Bounds on the lowest ²Σu⁺ and ²Σg⁺ levels of three electrons on charges 3/2, 1/2 and 3/2 (line, R = 1.25 bohr)

Three electrons move in the continuum around fixed point charges: X(1), X(2) and X(3) lie on a line in that order, with spacing R, where R = 1.25. In atomic units Ĥ = h₁ + h₂ + h₃ + 1/r₁₂ + 1/r₁₃ + 1/r₂₃, with h = −∇²/2 − (3/2)/r_X(1) − (1/2)/r_X(2) − (3/2)/r_X(3). Energies omit the Coulomb energy among the centres, 2·(3/4)/1.25 + (9/4)/2.5 = 2.1. The point group is D∞h, of whose rotations about the z axis only multiples of 45° are used to sort the states. In each of the sectors ²Σu⁺ (transforming like z) and ²Σg⁺ (totally symmetric), the levels are E₀ ≤ E₁ ≤ …, with each multiplet counted once. Enclose E₀.

Bounds are rounded outwards (lower ones and ρ down, upper ones up). Percentage gaps come from the printed numbers.

The simplest bound unites the centres. With the hydrogen-like g_A = −∇²/2 − 3.5/r_A, h = (3/7)g_X(1) + (1/7)g_X(2) + (3/7)g_X(3), so dropping the repulsion and filling each g's shells gives at least −13.78125 for doublets (1s² 2s). The states of h below −0.311 are counted by the eigenvalues above 1 of its Birman–Schwinger kernel. Expanding that in 1518 Sturmians, with a bound on the rest, shows that eigenvalue number 30 is at most 0.973, so there are only 29: 5×σg + 4×σu + 4×πu + 2×πg + 2×δg + δu + φu. Gaussian orbitals |i⟩ approximate those, and 2×σg + πg + σu + πu more allow for correlation. Bounds on their residuals prove h ≥ Σ eᵢ|i⟩⟨i| − 0.311(1 − P), where P projects on all 36. These are the main ones used below, with their radius about the centre of charge, their mean inverse distance from each kind of centre (which shows where they sit) and their e:

orbital | √⟨r²⟩ | ⟨1/r_X(1)⟩ | ⟨1/r_X(2)⟩ | e
1σg | 1.36 | 0.95 | 1.01 | −2.3158
1σu | 1.63 | 1.05 | 0.73 | −1.9307
1πu | 2.27 | 0.49 | 0.56 | −1.0720
2σg | 2.47 | 0.59 | 0.71 | −0.9463
3σg | 3.1 | 0.45 | 0.41 | −0.8489
2σu | 3.8 | 0.38 | 0.33 | −0.7161
1πg | 3.2 | 0.40 | 0.38 | −0.7003
1δg | 3.7 | 0.30 | 0.32 | −0.5948
4σg | 5.4 | 0.27 | 0.32 | −0.4807
1δu | 5.5 | 0.22 | 0.22 | −0.3810
1φu | 5.8 | 0.20 | 0.20 | −0.3627

Without repulsion a configuration has its bare energy, the sum of its e. Bazley's projection restores part of the repulsion: by Cauchy–Schwarz, 1/r₁₂ is at least the operator that is (Q r₁₂ Q)⁻¹ on a set Q of orbital pairs and 0 elsewhere. One use of it is to split Ĥ into pairs, as half the sum of hᵢ + hⱼ + 2/rᵢⱼ. Each term is then above −3.403 (³Σu⁺) as a triplet and −3.500 (¹Σg⁺) as a singlet. That gives (3/4)(−3.403 − 3.500) ≥ −5.178 for doublets, which have on average 3/2 pairs of each kind. With the three projected repulsions kept together, a state with an electron outside P is only known to lie above the other two electrons' bound plus that electron's −0.311. That is a ceiling on the bounds, at −4.002 − 0.311 = −4.313 for doublets. With all pairs in Q, the sectors with the lowest bounds are:

sector | lowest configuration | bare | configurations | E₀ ≥
²Σu⁺ | (1σg)² 1σu | −2.3158 − 2.3158 − 1.9307 = −6.5623 | 840 | −4.851
²Σg⁺ | 1σg (1σu)² | −2.3158 − 1.9307 − 1.9307 = −6.1772 | 863 | −4.526
²Πu | (1σg)² 1πu | −2.3158 − 2.3158 − 1.0720 = −5.7036 | 1303 | ceiling
²Πg | (1σg)² 1πg | −2.3158 − 2.3158 − 0.7003 = −5.3319 | 1259 | ceiling
²Δg | (1σg)² 1δg | −2.3158 − 2.3158 − 0.5948 = −5.2264 | 983 | ceiling
²Δu | (1σg)² 1δu | −2.3158 − 2.3158 − 0.3810 = −5.0126 | 942 | ceiling
²Φu | (1σg)² 1φu | −2.3158 − 2.3158 − 0.3627 = −4.9943 | 681 | ceiling
²Φg | 1σg 1σu 1φu | −2.3158 − 1.9307 − 0.3627 = −4.6092 | 642 | ceiling
²Σg⁻ | 1σg (1πu)² | −2.3158 − 1.0720 − 1.0720 = −4.4598 | 576 | ceiling

The next bare energies in ²Σu⁺ are (1σg)² 2σu at −5.3477, 1σg 1σu 2σg at −5.1928 and 1σg 1σu 3σg at −5.0954. The next bare energies in ²Σg⁺ are (1σg)² 2σg at −5.5779, (1σg)² 3σg at −5.4805 and (1σg)² 4σg at −5.1123. With Q limited to pairs of the lowest orbitals (24 s in all), the ceiling and the first two levels' bounds are:

orbitals | ²Σu⁺ ceiling | E₀ ≥ | E₁ ≥ | ²Σg⁺ ceiling | E₀ ≥ | E₁ ≥
2 | −4.356 | −4.959 | −4.789 | −4.356 | −4.991 | −4.894
4 | −4.352 | −4.955 | −4.789 | −4.352 | −4.987 | −4.890
5 | −4.341 | −4.931 | −4.747 | −4.341 | −4.879 | −4.620
7 | −4.337 | −4.917 | −4.434 | −4.337 | −4.602 | −4.507
13 | −4.336 | −4.912 | −4.432 | −4.336 | −4.598 | −4.506
18 | −4.333 | −4.906 | −4.411 | −4.333 | −4.587 | ceiling
29 | −4.332 | −4.902 | ceiling | −4.332 | −4.583 | ceiling
31 | −4.321 | −4.882 | ceiling | −4.321 | −4.555 | ceiling
36 | −4.313 | −4.851 | ceiling | −4.313 | −4.526 | ceiling

For a normalized ψ of K symmetrized correlated Gaussians, λ = ⟨Ĥ⟩ is an upper bound and r = (Ĥ − λ)ψ is the residual. If λ < ρ ≤ E₁, then (Ĥ − E₀)(Ĥ − ρ) ≥ 0, which gives Temple's E₀ ≥ λ − ‖r‖²/(ρ − λ). Even with half its kinetic energy, h is certified to stay above −3.5. So with T the electrons' kinetic energy and any s > 0, Ĥ + c ≥ (T + s)/2 for c = 10.5 + s/2. Dividing the product by Ĥ + c discounts the residual's short wavelengths, and gives the weighted bound E₀ ≥ λ − μ(ρ + c)/(ρ − λ) for a certified μ ≥ 2⟨r|(T + s)⁻¹|r⟩. Both norms are rounded up far enough to cover the rounding of λ.

²Σu⁺ has ρ = −4.313, s = 2 and c = 11.5:

K | λ | ‖r‖² | μ | Temple's bound | weighted bound | seconds
4 | −4.720 | 3.00 | 0.121 | −12.10 | −6.857 | 0.3
8 | −4.761 | 2.38 | 0.0578 | −10.08 | −5.689 | 0.7
16 | −4.782 | 1.30 | 0.0205 | −7.56 | −5.097 | 1.8
32 | −4.7899 | 0.696 | 0.00615 | −6.25 | −4.8826 | 5.0
64 | −4.7922 | 0.406 | 0.00161 | −5.640 | −4.8164 | 19
128 | −4.79273 | 0.196 | 0.000335 | −5.202 | −4.79775 | 68
256 | −4.79284 | 0.102 | 6.92×10⁻⁵ | −5.006 | −4.79388 | 250

In the last row ρ − λ = 0.47984, so the weighted bound subtracts 6.92×10⁻⁵·7.187/0.47984 ≤ 0.00104.

²Σg⁺ has ρ = −4.313, s = 2 and c = 11.5:

K | λ | ‖r‖² | μ | Temple's bound | weighted bound | seconds
4 | −4.363 | 3.76 | 0.161 | −79.6 | −27.506 | 0.3
8 | −4.421 | 2.90 | 0.0710 | −31.3 | −9.146 | 0.6
16 | −4.449 | 1.88 | 0.0275 | −18.3 | −5.903 | 1.4
32 | −4.457 | 1.19 | 0.00997 | −12.73 | −4.955 | 4.2
64 | −4.461 | 0.617 | 0.00271 | −8.63 | −4.593 | 15
128 | −4.4627 | 0.351 | 0.000604 | −6.81 | −4.4917 | 63
256 | −4.46300 | 0.154 | 0.000128 | −5.49 | −4.46914 | 250

In the last row ρ − λ = 0.15000, so the weighted bound subtracts 0.000128·7.187/0.15000 ≤ 0.00614.

Here are the lower bounds together. In brackets is each one's gap to the best upper bound, relative to the ionization energy (the ion's ground energy, from a separate trial function, less this level's upper bound: −3.985 + 4.792 = 0.807 for ²Σu⁺, −3.985 + 4.463 = 0.478 for ²Σg⁺).

method | ²Σu⁺ | ²Σg⁺
united centres | −13.782 (1114%) | −13.782 (1950%)
bare | −6.5623 (219%) | −6.1772 (359%)
pairs | −5.178 (48%) | −5.178 (150%)
Bazley, 36 orbitals | −4.851 (7.2%) | −4.526 (13%)
Temple | −5.006 (26%) | −5.49 (215%)
weighted | −4.79388 (0.13%) | −4.46914 (1.3%)
E₀ ∈ | [−4.79388, −4.79284] | [−4.46914, −4.46300]

²Σg⁺ − ²Σu⁺ is in [0.32370, 0.33088], and the first row whose bound on ²Σg⁺ proves that order is "Bazley, 36 orbitals". The lowest doublet is ²Σu⁺, as the same methods give ²Σg⁺ ≥ −4.46914 and at least −4.313 in every other sector. The last trial functions have these means, which are not bounds (Σ runs over the electrons or their pairs, and equivalent centres are averaged):

state | kinetic energy | r₁₂ | Σ1/rᵢⱼ | Σ1/r_X(1) | Σ1/r_X(2)
²Σu⁺ | 2.989 | 2.38 | 1.599 | 2.716 | 2.466
²Σg⁺ | 3.337 | 2.53 | 1.513 | 2.730 | 2.248